Closed-form bounds for a benzenoid C₃₄H₂₀ hydrocarbon of eight rings in the Hubbard model

The molecule is C₃₄H₂₀, with the SMILES c1ccc2c(c1)ccc1c3ccc4ccccc4c3c3c(ccc4ccc5ccccc5c43)c21. Its 34 carbons, numbered in that order, have one π orbital each, and the 41 bonds are 1–2–3–4–5–6, 7–8–…–33, 1–6, 4–34, 5–7, 9–34, 10–19, 13–18, 20–33, 21–34, 24–33 and 27–32. The Hamiltonian is H = −t Σ hᵢⱼ + U Σ nᵢ↑nᵢ↓, where hᵢⱼ = Σσ (c†ᵢσ cⱼσ + h.c.) hops along a bond. Here t = 1 and U = 2, so energies are in units of t.

We bracket E₀, the lowest energy of this finite lattice model with 34 π electrons, from the bond graph and its spectrum. Working figures are rounded, while bounds come from interval arithmetic.

Bounds are rounded outwards (lower ones down, upper ones up), and working figures to the nearest. Gaps and percentages come from the printed bounds.

The graph is bipartite, with the 17 atoms 1, 3, 5, 8, 10, 12, 14, 16, 18, 20, 22, 24, 26, 28, 30, 32 and 34 on one sublattice and 17 on the other, so by Lieb's theorem the ground state has spin 0. Its adjacency matrix A has no zero eigenvalues, and the eigenvalues are ±x, where y = x² solves y¹⁷ − 41y¹⁶ + 758y¹⁵ − … − 3249 = 0. So x = 2.6419, 2.3806, 2.2982, 2.0233, 1.8650, 1.6134, 1.5674, 1.4350, 1.3451, 1.2334, 1.1966, 1.0601, 0.8612, 0.8455, 0.7141, 0.5320 and 0.4947. Dropping the repulsion gives E₀ ≥ −2Σx ≥ −48.215.

At half filling the repulsion equals Σ(nᵢ − 1)². Give each atom all of its repulsion and half of each hop. Its d neighbours act as one orbital with hopping √d/2, so that star's lowest energy is 0.5 − √(0.25 + d). With 20 of degree 2 and 14 of degree 3, E₀ ≥ −20×1.0000 − 14×1.3028 = −38.2392.

Langer and Mattis's bound splits H − 17 by spin, into two copies of Tσ + 0.5Σsᵢ(nᵢσ − ½), where Tσ is one spin's hopping and sᵢ = 2nᵢ,−σ − 1 = ±1 is conserved. With s the diagonal matrix of those signs, each is at least −½tr√(A² + 0.25 − 0.5(As + sA)). Changing sign on one sublattice reverses only the last term, so by concavity it can be dropped:
E₀ ≥ 17 − tr√(A² + 0.25) ≈ 17 − 2(2.6888 + 2.4325 + 2.3520 + 2.0842 + 1.9309 + 1.6891 + 1.6452 + 1.5196 + 1.4350 + 1.3309 + 1.2969 + 1.1721 + 0.9958 + 0.9823 + 0.8717 + 0.7301 + 0.7034) = −34.7210, and the certified bound is E₀ ≥ −34.721.

From above, the free determinant has double occupancy 1/4 on each atom, so E₀ ≤ 17 − 2Σx ≤ −31.214.

The free determinant Φ can also be mixed with Σ(nᵢ↑ − ½)(nᵢ↓ − ½)Φ. Φ's bond orders pᵢⱼ = (sign A)ᵢⱼ run from 0.460 on 9–10 to 0.765 on 25–26. Before rounding, they have Σp⁴ = 5.729 over all pairs and Σp³ = 8.905 over bonds. By Wick's theorem the new state has norm² v = (34 + 2×5.729)/16 = 2.841, and lies (48.215 + 2×8.905)/(4v) = 5.810 above Φ. This two-state mixture has about −31.215 + 2.905 − √(2.905² + 4v), and gives E₀ ≤ −32.760.

With the two-state mixture, −34.721 ≤ E₀ ≤ −32.760, a gap of 6.0% of that state's binding energy from separate atoms. Redoing the closed-form constructions at other U gives:

U | E₀ ≥ | ≤ free determinant | ≤ two-state mixture | gap to the best of these
0.25 | −46.150 | −46.089 | −46.120 | 0.065%
0.5 | −44.201 | −43.964 | −44.084 | 0.27%
1 | −40.643 | −39.714 | −40.168 | 1.2%
3 | −30.068 | −22.714 | −25.641 | 17%
4 | −26.360 | −14.214 | −18.651 | 41%